Ising model on the breathing kagome lattice, with J₁, J₂, J₃, J₄′, J₅ and J₆

The infinite breathing kagome lattice has sites (0,0), (2,0), (0,2), repeated with periods (5,0) and (0,5), with metric R² = x² + xy + y². Each site has a spin σ = ±1, and H = Σ J σᵢσⱼ, counting each pair once, with couplings labelled by symmetry class.

class | R² | example | pairs per site
1 | 4 | (0,0) to (2,0) | 1
2 | 9 | (−3,0) to (0,0) | 1
3 | 19 | (−3,0) to (0,2) | 2
4′ | 25 | (0,2) to (5,2) | 1
5 | 39 | (0,0) to (5,2) | 2
6 | 49 | (0,−3) to (5,0) | 2

Bound the ground-state energy per site, E₀, for (J₁, J₂, J₃, J₄′, J₅, J₆) = (10, −10, −5, −7, 6, 4), (6, −2, −1, −1, 1, −1), (8, 2, 2, 1, −1, 1), (4, 3, 1, 1, 2, −1) and (5, 4, 2, 1, −1, 2).

With spatial averages C = ⟨σᵢσⱼ⟩, the energy per site is E = J₁C₁ + J₂C₂ + 2J₃C₃ + J₄′C₄′ + 2J₅C₅ + 2J₆C₆. An inequality that holds in every state of a small cluster can be averaged over all the cluster's symmetry images. That makes it a linear constraint on these moments in any configuration, periodic or not. Below, a, b, c, … are the values on a cluster's sites, in order, and brackets give the classes of their pairs. Each step adds a constraint that the last optimum violates, and minimizes E again. The steps were picked from a wider search, with the final certificate known.

For (10, −10, −5, −7, 6, 4), E = 10C₁ − 10C₂ − 10C₃ − 7C₄′ + 12C₅ + 8C₆. Term by term, E ≥ −57 at the moments (C₁, C₂, C₃, C₄′, C₅, C₆) = (−1, 1, 1, 1, −1, −1).
On the triangle a (−3,0), b (0,0), c (0,2) [bc in class 1; ab in 2; ac in 3], ⟨(b+c−a)²⟩ = 3 + 2C₁ − 2C₂ − 2C₃ ≥ 1, as the sum is odd, so L₁ = 1 + C₁ − C₂ − C₃ ≥ 0. It was −2 at the last optimum; now linear programming gives E ≥ −37 at (−1, 1, −1, 1, −1, −1).
On the equilateral triangle a (2,−5), b (−5,0), c (0,2) [all pairs in class 5], (a+b+c)² ≥ 1 gives L₂ = 1 + 3C₅ ≥ 0. It was −2; now E ≥ −29 at (−1, 1, −1, 1, −1/3, −1).
On (5,−3), (−3,0), (0,5) [all pairs in class 6], (a+b+c)² ≥ 1 gives L₃ = 1 + 3C₆ ≥ 0. It was −2; now E ≥ −71/3 at (−1, 1, −1, 1, −1/3, −1/3).
On (2,0), (5,0), (0,5) [ab in 2; ac in 3; bc in 4′], (a−b+c)² ≥ 1 gives L₄ = 1 − C₂ + C₃ − C₄′ ≥ 0. It was −2, but (−1, 0, 0, 1, −1/3, −1/3) still reaches −71/3.
On (0,0), (−5,2), (0,2) [ac in 1; ab in 3; bc in 4′], (a−b+c)² ≥ 1 gives L₅ = 1 + C₁ − C₃ − C₄′ ≥ 0. It was −1, but (1, 1, 1, 1, −1/3, −1/3) still reaches −71/3.
On (2,−5), (2,0), (5,0) [bc in 2; ab in 4′; ac in 6], (a−b+c)² ≥ 1 gives L₆ = 1 − C₂ − C₄′ + C₆ ≥ 0. It was −4/3; now E ≥ −19 at (−1, 1/3, −1/3, 1/3, −1/3, −1/3).
On (0,0), (2,0), (0,2) [all pairs in class 1], (a+b+c)² ≥ 1 gives L₇ = 1 + 3C₁ ≥ 0. It was −2, but (−1/3, 1/3, 1/3, 1/3, −1/3, −1/3) still reaches −19.
On a (2,0), b (0,2), c (5,2), d (2,5), e (5,5) [ab in 1; cd, ce, de in 2; ac, bd in 3; ad, bc in 4′; ae, be in 6], ⟨(a+b−c−d+e)²⟩ = 5 + 2C₁ − 2C₂ − 4C₃ − 4C₄′ + 4C₆ ≥ 1, so L₈ = 2 + C₁ − C₂ − 2C₃ − 2C₄′ + 2C₆ ≥ 0. It was −2/3; now E ≥ −157/9 at (−1/3, 5/9, 1/9, 1/9, −1/3, −1/3).
On (0,−3), (−5,0), (0,0) [ac in 2; ab in 3; bc in a further class 4, with R² = 25], (b+c−a)² ≥ 1 gives 1 − C₂ − C₃ + C₄ ≥ 0. On a (2,−5), b (0,−3), c (0,0), d (2,0), e (5,0) [ab, cd in 1; bc, de in 2; ac, bd in 3; ce in 4; ad in 4′; ae, be in 6], ⟨(a+b−c−d+e)²⟩ = 5 + 4C₁ − 4C₂ − 4C₃ − 2C₄′ + 4C₆ − 2C₄ ≥ 1, so 2 + 2C₁ − 2C₂ − 2C₃ − C₄′ + 2C₆ − C₄ ≥ 0. Adding these two cancels C₄ and leaves L₉ = 3 + 2C₁ − 3C₂ − 3C₃ − C₄′ + 2C₆ ≥ 0. It was −4/9; now E ≥ −17 at (−1/3, 5/9, 1/9, 5/9, −1/3, 1/9).
The certificate is E + 17 = 3L₁ + 4L₂ + 2L₆ + L₇ + 2L₈ + L₉, in which no term is negative. From above, a search of periodic cells suggests σ = −1 only where x − y ≡ 0, 2, 3, 7, 8, 10, 13, 20, 27 mod 30 (18-site cell). Per cell 12 of 18, 4 of 18, 16 of 36, 4 of 18, 24 of 36 and 16 of 36 pairs are antiparallel, which matches the optimum, so E₀ = −17.
Relative to the ordering energy (a uniformly random configuration’s energy minus this one’s), 17, the gap went 235%, 118%, 71%, 39%, 39%, 39%, 12%, 12%, 2.6%, 0, and dropping one constraint reopens it to 47% (L₂), 12% (L₇), 1.6% (L₈) or 2.6% (L₉). Dropping just L₁ or L₆ costs nothing. For general couplings the multipliers are (−2J₂ − 2J₃ − 5J₄′ − 14J₆)/3 on L₁, 2J₅/3 on L₂, (4J₃ − 2J₂ − 2J₄′ − 2J₆)/3 on L₆, (3J₁ + J₂ + 4J₃ + J₄′ + 4J₆)/9 on L₇, (J₂ − 2J₃ − 2J₄′ − 2J₆)/3 on L₈ and J₄′ + 2J₆ on L₉. Varying J₆ alone, the proof holds for 7/2 ≤ J₆ ≤ 65/14.

For (6, −2, −1, −1, 1, −1), E = 6C₁ − 2C₂ − 2C₃ − C₄′ + 2C₅ − 2C₆. With L₁ to L₉, E ≥ −59/9 at (−1/3, 5/9, 1/9, 5/9, −1/3, 1).
On (2,0), (0,2), (5,5) [ab in 1; ac, bc in 6], (a+b−c)² ≥ 1 gives L₁₀ = 1 + C₁ − 2C₆ ≥ 0. It was −4/3; now E ≥ −47/9 at (−1/3, 5/9, 1/9, 5/9, −1/3, 1/3).
On a (5,−3), b (0,0), c (2,0), d (5,0), e (0,2), f (5,2), g (2,5), add these lines, whose means follow the arrows:
  bc + be + ce + df → 4C₁
  −(cd + fg) → −2C₂
  −(cf + de) → −2C₃
  −ef → −C₄′
  −bf → −C₅
  −ag → −C₆
  af − bd → 0, in class 4
Over 2⁷ states the least sum is −3, so L₁₁ = 3 + 4C₁ − 2C₂ − 2C₃ − C₄′ − C₅ − C₆ ≥ 0. It was −2/9; now E ≥ −5 at (−1/3, 2/3, 0, 1/3, −1/3, 1/3).
The certificate is E + 5 = L₂ + (1/2)L₇ + (1/2)L₁₀ + L₁₁. Take σ = −1 only where 3x − y ≡ 0, 1, 5, 8, 11, 13, 16, 20, 23, 25, 28, 36 mod 40 (24-site cell). Per cell 16 of 24, 4 of 24, 24 of 48, 8 of 24, 32 of 48 and 16 of 48 pairs are antiparallel, which matches the optimum, so E₀ = −5.
Relative to the ordering energy, 5, the gap went 31%, 4.4%, 0, and dropping one constraint reopens it to 31% (L₂), 20% (L₇), 13% (L₁₀) or 4.4% (L₁₁). The simpler choice of σ = −1 only where x − y ≡ 0, 2, 3, 7, 8, 10, 13, 20, 27 mod 30 (18-site cell) has moments (−1/3, 5/9, 1/9, 5/9, −1/3, 1/9), so the certificate's nonzero term is L₁₀ = 4/9, and it lies (1/2)·(4/9) = 2/9 above the lower bound.

For (8, 2, 2, 1, −1, 1), E = 8C₁ + 2C₂ + 4C₃ + C₄′ − 2C₅ + 2C₆. With L₁ to L₁₁, E ≥ −37/3 at (−1/3, −1, −1, −1, 1, −1/3).
On (5,0), (0,2), (2,5) [all pairs in class 3], (a+b+c)² ≥ 1 gives L₁₂ = 1 + 3C₃ ≥ 0. It was −2; now E ≥ −29/3 at (−1/3, −1, −1/3, −1, 1, −1/3).
On (0,0), (5,2), (2,5) [bc in 2; ab, ac in 5], (b+c−a)² ≥ 1 gives L₁₃ = 1 + C₂ − 2C₅ ≥ 0. It was −2; now E ≥ −23/3 at (−1/3, −1, −1/3, −1, 0, −1/3).
On the sites of L₆, (a+b+c)² ≥ 1 gives L₁₄ = 1 + C₂ + C₄′ + C₆ ≥ 0. It was −4/3; now E ≥ −19/3 at (−1/3, −1, −1/3, 1/3, 0, −1/3).
On a (2,0), b (5,0), c (0,2), d (5,2), e (0,5) [ac, bd in 1; ab, ce in 2; ad, ae, bc, de in 3; be, cd in 4′], ⟨(a+b+c+d+e)²⟩ = 5 + 4C₁ + 4C₂ + 8C₃ + 4C₄′ ≥ 1, so L₁₅ = 1 + C₁ + C₂ + 2C₃ + C₄′ ≥ 0. It was −2/3; now E ≥ −17/3 at (−1/3, −1, −1/3, 1, 0, −1/3).
On a (5,−3), b (0,0), c (2,0), d (5,0), e (0,2), f (5,2), g (0,5), k (2,5) [bc, be, ce, df, gk in 1; ac, ad, cd, eg, fk in 2; ab, cf, cg, de, dk, ek, fg in 3; ae, af, bd, bg in 4; ck, dg, ef in 4′; bf, bk in 5; ag, ak in 6], ⟨(a−b+c+d+e+f+g+2k)²⟩ = 11 + 4C₁ + 12C₂ + 14C₃ + 8C₄′ − 6C₅ + 6C₆ ≥ 1, so L₁₆ = 5 + 2C₁ + 6C₂ + 7C₃ + 4C₄′ − 3C₅ + 3C₆ ≥ 0. It was −1, but (−1/3, 1, −1/3, −1, 1, −1/3) still reaches −17/3.
On the sites of L₅, (a+b+c)² ≥ 1 gives L₁₇ = 1 + C₁ + C₃ + C₄′ ≥ 0. It was −2/3; now E ≥ −151/27 at (−1/3, 11/27, −1/3, −1/3, 19/27, −1/3).
On a (5,−3), b (0,0), c (2,0), d (5,0), e (0,2), f (5,2), g (0,5), k (2,5), add:
  2(df + gk) + ce → 5C₁
  2fk + ac + ad + cd + eg → 6C₂
  2(dk + fg) + cf + cg + de + ek → 8C₃
  2dg + ck + ef → 4C₄′
  −(bf + bk) → −2C₅
  ag + ak → 2C₆
  ae + af − (bd + bg) → 0, in class 4
Over 2⁸ states the least sum is −5, so L₁₈ = 5 + 5C₁ + 6C₂ + 8C₃ + 4C₄′ − 2C₅ + 2C₆ ≥ 0. It was −8/27; now E ≥ −83/15 at (−1/3, 7/15, −1/3, −1/3, 11/15, −1/3).
The certificate is E + 83/15 = (8/15)L₃ + (34/15)L₇ + (11/15)L₁₂ + (4/5)L₁₃ + (1/5)L₁₇ + (1/5)L₁₈. Take σ = −1 only where x − y ≡ 0, 2, 5, 8, 12, 17, 20, 23, 28, 32, 35, 38, 40, 43, 47 mod 50 (30-site cell). Per cell 20 of 30, 8 of 30, 40 of 60, 20 of 30, 8 of 60 and 40 of 60 pairs are antiparallel, which matches the optimum, so E₀ = −83/15.
Relative to the ordering energy, 83/15, the gap went 123%, 75%, 39%, 14%, 2.4%, 2.4%, 1.1%, 0, and dropping one constraint reopens it to 9.6% (L₃), 46% (L₇), 7.6% (L₁₂), 14% (L₁₃), 2.4% (L₁₇) or 1.1% (L₁₈). As C₄′ = −1/3 − (1/3)L₇ − (1/3)L₁₂ + L₁₇, any configuration within ε of E₀ has −1/3 − (5/11)ε ≤ C₄′ ≤ −1/3 + 5ε.

For (4, 3, 1, 1, 2, −1), E = 4C₁ + 3C₂ + 2C₃ + C₄′ + 4C₅ − 2C₆. With L₁ to L₁₈, E ≥ −6 at (−1/3, −1, −1/3, 1, −1/3, 1/3).
On (0,−3), (−3,0), (0,0) [all pairs in class 2], (a+b+c)² ≥ 1 gives L₁₉ = 1 + 3C₂ ≥ 0. It was −2; now E ≥ −14/3 at (−1/3, −1/3, −1/3, 1/3, −1/3, 1/3).
On a (5,−3), b (0,0), c (7,0), d (0,2), e (5,2), f (0,5), g (2,5), add:
  3fg + bd + ce → 5C₁
  2(df + eg) → 4C₂
  2(dg + ef) − (ab + ac) → 2C₃
  de → C₄′
  2(bg + cf) + be + cd → 6C₅
  −2(af + ag) → −4C₆
  bf + cg − (ad + ae) → 0, in class 4
Over 2⁷ states the least sum is −6, so L₂₀ = 6 + 5C₁ + 4C₂ + 2C₃ + C₄′ + 6C₅ − 4C₆ ≥ 0. It was −2/3; now E ≥ −13/3 at (−1/3, −1/3, −1/3, 1/3, −1/3, 1/6).
On the sites of L₁₈, add:
  2gk + bc + be + ce + df → 6C₁
  2(eg + fk) + cd → 5C₂
  2(ek + fg) + cf + cg + de + dk → 8C₃
  2ef + ck + dg → 4C₄′
  bf + bk → 2C₅
  −(ag + ak) → −2C₆
  bd + bg − (ae + af) → 0, in class 4
Over 2⁸ states the least sum is −5, so L₂₁ = 5 + 6C₁ + 5C₂ + 8C₃ + 4C₄′ + 2C₅ − 2C₆ ≥ 0. It was −1; now E ≥ −88/21 at (−1/3, −1/3, −1/3, 13/21, −1/3, 5/21).
The certificate is E + 88/21 = (8/21)L₂ + (1/3)L₇ + (4/21)L₁₉ + (3/7)L₂₀ + (1/7)L₂₁. Take σ = −1 only where x − y ≡ 0, 2, 7, 12, 13, 17, 18, 23, 28, 30 mod 35 (21-site cell). Per cell 14 of 21, 14 of 21, 24 of 42, 8 of 21, 28 of 42 and 16 of 42 pairs are antiparallel, and the moments are (−1/3, −1/3, −1/7, 5/21, −1/3, 5/21), so E₀ = −88/21.
Relative to the ordering energy, 88/21, the gap went 43%, 11%, 3.4%, 0, and dropping one constraint reopens it to 9.9% (L₂), 14% (L₇), 7.8% (L₁₉), 3.4% (L₂₀) or 3.4% (L₂₁). The simpler choice of σ = −1 only where x − y ≡ 0, 2, 7, 8, 13, 15 mod 20 (12-site cell) has moments (−1/3, −1/3, 1/3, −1/3, −1/3, 1/3), so the certificate's nonzero term is L₂₁ = 4/3, and it lies (1/7)·(4/3) = 4/21 above the lower bound.

For (5, 4, 2, 1, −1, 2), E = 5C₁ + 4C₂ + 4C₃ + C₄′ − 2C₅ + 4C₆. With L₁ to L₂₁, E ≥ −17/3 at (−1/3, −1/3, −1/3, 2/3, 1/3, −1/3).
On a (0,−3), b (−5,0), c (−3,0), d (0,0), e (2,0), f (−5,2), g (0,2), add:
  bc + bf + cf + de + dg + eg → 6C₁
  ac + ad + cd → 3C₂
  ab + ae → 2C₃
  −fg → −C₄′
  −(bg + ef) → −2C₅
Over 2⁷ states the least sum is −4, so L₂₂ = 4 + 6C₁ + 3C₂ + 2C₃ − C₄′ − 2C₅ ≥ 0. It was −1; now E ≥ −31/6 at (−1/3, −1/3, −1/12, 1/6, 1/3, −1/3).
On a (5,−3), b (0,0), c (2,0), d (5,0), e (7,0), f (0,2), g (5,2), k (0,5), l (2,5), add:
  6(bc + de) + 5(bf + cf + eg) + 4dg + kl → 32C₁
  6ac + 4(ad + fk) + 2cd + gl → 17C₂
  4ab + 3ck + 2ae − gk − 2(cg + df) → 4C₃
  −cl − 2dk − 6fg → −9C₄′
  −2bl − 5(bg + ek) − 6ef → −18C₅
  2ak → 2C₆
  2af − (ce + el) → 0, in class 4
Over 2⁹ states the least sum is −24, so L₂₃ = 24 + 32C₁ + 17C₂ + 4C₃ − 9C₄′ − 18C₅ + 2C₆ ≥ 0. It was −5/6; now E ≥ −36/7 at (−1/3, −1/3, −1/7, 5/21, 5/21, −1/3).
The certificate is E + 36/7 = (22/21)L₃ + (1/105)L₇ + (2/5)L₁₈ + (1/35)L₁₉ + (12/35)L₂₂ + (1/35)L₂₃. Take σ = +1 only where x − y ≡ 0, 3, 8, 12, 13, 17, 18, 22, 27, 30 mod 35 (21-site cell). Per cell 14 of 21, 14 of 21, 24 of 42, 8 of 21, 16 of 42 and 28 of 42 pairs are antiparallel, which matches the optimum, so E₀ = −36/7.
Relative to the ordering energy, 36/7, the gap went 10%, 0.46%, 0, and dropping one constraint reopens it to 27% (L₃), 0.15% (L₇), 5.6% (L₁₈), 1.0% (L₁₉), 2.0% (L₂₂) or 0.46% (L₂₃). As C₄′ = 5/21 − (4/21)L₃ + (73/105)L₇ + (1/5)L₁₈ + (3/35)L₁₉ − (34/35)L₂₂ + (3/35)L₂₃, any configuration within ε of E₀ has 5/21 − (17/6)ε ≤ C₄′ ≤ 5/21 + 73ε.

The searches whose results were kept took 2 s.